Ground-state bootstrap of a soft mode with three components

On the whole of ℝ³, with ħ = 1, H = ½(p_x² + p_y² + p_z²) + V and
  V = −(x² + y² + z²) − 0.5(x² + y² + z²)² − (x²y² + x²z² + y²z²) + 0.5(x² + y² + z²)³ − 0.5(xy + yz + xz).
Bound the ground energy E₀ on both sides.

Bounds, including derived ones, are rounded outwards (lower ones down, upper ones up). Widths, growth factors and percentages come from the printed numbers, and keep two significant digits.

Expanded, V = 0.5x⁶ + 1.5x⁴y² + 1.5x⁴z² + 1.5x²y⁴ + 3x²y²z² + 1.5x²z⁴ + 0.5y⁶ + 1.5y⁴z² + 1.5y²z⁴ + 0.5z⁶ − 0.5x⁴ − 2x²y² − 2x²z² − 0.5y⁴ − 2y²z² − 0.5z⁴ − x² − 0.5xy − 0.5xz − y² − 0.5yz − z². The ground state is invariant under (x, y, z) → (−x, −y, −z), (y, z) → (z, y) and (x, y) → (y, x). The partial derivatives of V are
  V_x = 3x⁵ + 6x³y² + 6x³z² + 3xy⁴ + 6xy²z² + 3xz⁴ − 2x³ − 4xy² − 4xz² − 2x − 0.5y − 0.5z
  V_y = 3x⁴y + 6x²y³ + 6x²yz² + 3y⁵ + 6y³z² + 3yz⁴ − 4x²y − 2y³ − 4yz² − 0.5x − 2y − 0.5z
  V_z = 3x⁴z + 6x²y²z + 6x²z³ + 3y⁴z + 6y²z³ + 3z⁵ − 4x²z − 4y²z − 2z³ − 0.5x − 0.5y − 2z
Stationarity, ⟨[H, O]⟩ = 0, gives
  O = xp_x: ⟨p_x²⟩ = 3⟨x⁶⟩ + 6⟨x⁴y²⟩ + 6⟨x⁴z²⟩ + 3⟨x²y⁴⟩ + 6⟨x²y²z²⟩ + 3⟨x²z⁴⟩ − 2⟨x⁴⟩ − 4⟨x²y²⟩ − 4⟨x²z²⟩ − 2⟨x²⟩ − 0.5⟨xy⟩ − 0.5⟨xz⟩
So E₀ = ⟨ε⟩, with ε = 2x⁶ + 6x⁴y² + 6x⁴z² + 6x²y⁴ + 12x²y²z² + 6x²z⁴ + 2y⁶ + 6y⁴z² + 6y²z⁴ + 2z⁶ − 1.5x⁴ − 6x²y² − 6x²z² − 1.5y⁴ − 6y²z² − 1.5z⁴ − 2x² − xy − xz − 2y² − yz − 2z².

Every state has ⟨O†O⟩ ≥ 0, and the ground state also has ⟨O†[H, O]⟩ ≥ 0, as O cannot lower its energy.

Give weight 1 to x, y and z and weight 3 to each momentum. Both conditions, for all O up to a total weight, and stationarity, for products of two such O, form a semidefinite program in the moments. Its least and greatest ⟨H⟩ bound E₀, and its duals are checked exactly. The width between the bounds is relative to the zero-point energy, E₀ − min V ≈ 2.96.

constraints | free moments | lower | upper | width | seconds
⟨V⟩ with position moments only | 13 | −2.5019 | none | — | 0.04
weight 3, without ⟨O†[H, O]⟩ ≥ 0 | 13 | 0.28 | none | — | 0.07
weight 3 (23 operators) | 17 | 0.28 | 1.62 | 0.45 | 0.1
weight 4 (47 operators) | 38 | 0.362 | 0.67 | 0.10 | 0.5
weight 5 (86 operators) | 67 | 0.4559 | 0.505 | 0.017 | 1
weight 6 (150 operators) | 107 | 0.46163 | 0.4632 | 5.3×10⁻⁴ | 10
weight 7 (249 operators) | 170 | 0.4621039 | 0.46210738 | 1.2×10⁻⁶ | 46

Trial states give E₀ ≤ 0.59 (Hartree product) and E₀ ≤ 0.462135 (24 oscillator states a variable). The bootstrap's upper bound passes the first at weight 5.

With constraints left out at weight 5, each bound's distance from the opposite end of the best interval, [0.4621039, 0.46210738], grows by the factor in brackets:

restriction | lower | upper
no O above weight 3 mixes variables | 0.32 (×23) | 1.47 (×23)
no O above weight 3 mixes three variables | 0.4541 (×1.3) | 0.544 (×1.9)
⟨O†O⟩ only without momenta | −0.94 (×230) | 0.94 (×11)
⟨O†[H, O]⟩ ≥ 0 only to weight 4, stationarity kept | 0.4557 (×1.0) | 0.59 (×3.0)
⟨O†O⟩ only to weight 4 | 0.373 (×14) | 0.66 (×4.6)

The same constraints bound other means. The further columns are uncertified.

mean of | certified at weight 5 | a loose optimum at weight 3, without ⟨O†[H, O]⟩ ≥ 0 | Hartree product state
x² | [0.368, 0.379] | 0.36 | 0.34
xy | [0.039, 0.052] | 0.025 | 0 within 10⁻⁴
x⁴ | [0.330, 0.344] | 0.32 | 0.29
p_x² | [0.824, 0.864] | 0.75 | 0.82

O = x + 0.73y + 0.73z − 0.12x³ − 0.09x²y − 0.09x²z − 0.12xy² − 0.12xz² has zero mean, ⟨O[H, O]⟩ ≤ 0.7937 and ⟨O²⟩ ≥ 0.7332, so E₁ − E₀ ≤ 1.083 (diagonalization gives 1.015). The variance of x is at least 0.368, so the dipole sum rule makes its polarizability at least 4 × 0.368² ≥ 0.541. A Gaussian with variances 0.29, 0.29 and 0.29 gives E₀ ≤ 0.821, above the best upper bound by 12% of the zero-point energy.